Barta bounds for the 4fπ level of OH⁸⁺ at R = 2.5

An electron in ℝ³ has H = −½Δ − 8/r_A − 1/r_B in atomic units, with A and B fixed 2.5 apart. With ξ = (r_A+r_B)/2.5 and η = (r_B−r_A)/2.5, 4fπ is ρe^(iφ)f(ξ)g(η), in cylindrical ρ and φ, where f has no node and g has 2 nodes. We enclose its energy E without any integral.

Bounds are rounded outwards (lower ones down, upper ones up). Gaps come from the printed bounds.

For E = −(8/25)p², 2r_Ar_B(H−E) acts on fg as the sum of
X = −(ξ²−1)∂² − 4ξ∂ + p²(ξ²−1) − 22.5ξ and Y = −(1−η²)∂² + 4η∂ + p²(1−η²) − 17.5η.
X's lowest eigenvalue α and Y's third β grow with p and cancel at 4fπ, so α + β ≥ 0 at some p proves E ≥ −(8/25)p². Barta's inequality, applied between the nodes, keeps them within the ranges of Xf/f and Yg/g for trial functions with the right numbers of nodes. These ratios have poles unless Xf and Yg vanish at the nodes.

From below, take p = 2.83, t = (ξ−1)/(ξ+1) in [0,1), and f = (ξ+1)^(1.98) e^(−2.83ξ)h(t). Then Xf/f has the term (5.66×3.98 − 22.5)ξ ≥ 0.0268, and the rest is −15.1668 − 5.9004t − [t(1−t)²h″ + (2 − 9.36t − 3.96t²)h′]/h. Put h = exp(∫v dt) with v = 0.54. That makes the rest
−16.2468 − 1.1376t + 2.7216t² − 0.2916t³,
whose turning and end values are −16.2468 at t = 0, −16.3685 at 0.22 and −14.9544 at 1. Adding the ξ term's 0.0268, α ≥ −16.342.
Put g = (η−0.23)(η−0.79)exp(∫v dη) with v = ℓ + (η−0.23)(η−0.79)(−0.11 + 0.06η), where ℓ ≈ 2.2114 + 0.2609η has the least degree that makes Yg vanish at 0.23 and 0.79. Then Yg/g = 8.0089 − 17.5η − 8.0089η² − (1−η²)(5.1863 + 1.3408η − 0.4229η² + 0.1315η³ + 0.0754η⁴ − 0.0205η⁵ + 0.0036η⁶) + 4η(2.1914 + 0.3840η − 0.1712η² + 0.06η³) − (−13.5964 − 9.9403η − 1.0281η² + 0.5624η³ − 0.24η⁴), the last bracket coming from differentiating the factor (η−0.23)(η−0.79). That is
16.4190 − 0.1349η + 0.1645η² − 0.0379η³ − 0.0182η⁴ + 0.1520η⁵ + 0.0718η⁶ − 0.0205η⁷ + 0.0036η⁸,
whose turning and end values are 16.6820 at η = −1, 16.3903 at 0.41 and 16.5994 at 1. So β ≥ 16.390, α + β ≥ 0.048, and E ≥ −(8/25)(2.83)² ≥ −2.563. Here and below, coefficients are shown rounded, but each step and value uses the exact ones.

From above, take p = 2.75, and f = (ξ+1)^(2.09) e^(−2.75ξ)h(t). Then Xf/f has the term (5.5×4.09 − 22.5)ξ ≤ −0.005, and the rest is −15.675 − 6.458t − [t(1−t)²h″ + (2 − 8.82t − 4.18t²)h′]/h. Put h = exp(∫v dt) with v = 0.5. That makes the rest
−16.675 − 2.298t + 2.59t² − 0.25t³,
whose turning and end values are −16.675 at t = 0, −17.209 at 0.48 and −16.633 at 1. Adding the ξ term's −0.005, α ≤ −16.63.
Put g = (η−0.23)(η−0.79)exp(∫v dη) with v = ℓ + (η−0.23)(η−0.79)(−0.1 + 0.04η), where ℓ ≈ 2.211 + 0.261η has the least degree that makes Yg vanish at 0.23 and 0.79. Then Yg/g = 7.563 − 17.5η − 7.563η² − (1−η²)(5.180 + 1.342η − 0.361η² + 0.071η³ + 0.049η⁴ − 0.011η⁵ + 0.002η⁶) + 4η(2.193 + 0.370η − 0.141η² + 0.04η³) − (−13.617 − 9.859η − 1.088η² + 0.482η³ − 0.16η⁴)
= 15.999 − 0.210η + 0.547η² + 0.226η³ − 0.090η⁴ + 0.082η⁵ + 0.048η⁶ − 0.011η⁷ + 0.002η⁸,
whose turning and end values are 16.418 at η = −1, 15.980 at 0.17 and 16.593 at 1. So β ≤ 16.60, α + β ≤ −0.03, and E ≤ −(8/25)(2.75)² ≤ −2.42.

At p = 2.83, α's floor −16.342 becomes −21.05 without the coefficient 0.54. At p = 2.83, β's floor 16.390 becomes 13.74 with the node 0.23 at 0.18, 10.87 with the node 0.23 at 0.28, 3.76 with the node 0.79 at 0.74, 6.65 with the node 0.79 at 0.84, 15.71 without the coefficient −0.11 and 16.15 without the coefficient 0.06. Without (ξ+1)^(1.98), Xf/f would fall like −11.18ξ and give no bound.

Tuning p, the nodes and the polynomials in the two exponents, of the listed degrees in t and η, gives these bounds on E. It starts from a fit to the finite-difference results below. The slack is how far the floors lie under α and β at the true p.
degrees | lower | upper | gap/(−E) | slack under α, β | time
0, 2 | −3.20 | −2.31 | 35% | 5, 0.5 | 70 ms
0, 3 | −3.10 | −2.33 | 30% | 5, 0.08 | 90 ms
1, 4 | −2.540 | −2.489 | 2.0% | 0.03, 0.005 | 90 ms
1, 5 | −2.540 | −2.490 | 2.0% | 0.03, 0.0003 | 0.1 s
2, 6 | −2.5362 | −2.5347 | 0.059% | 0.007, 0.0002 | 0.1 s
3, 8 | −2.53520 | −2.53507 | 0.0051% | 0.0001, 1×10⁻⁵ | 0.1 s
4, 10 | −2.5351777 | −2.5351721 | 0.00022% | 3×10⁻⁵, <10⁻⁶ | 0.2 s

Finite differences, uncertified, give E ≈ −2.53517 and α = −β ≈ −16.44, with g vanishing at η ≈ 0.231 and 0.789.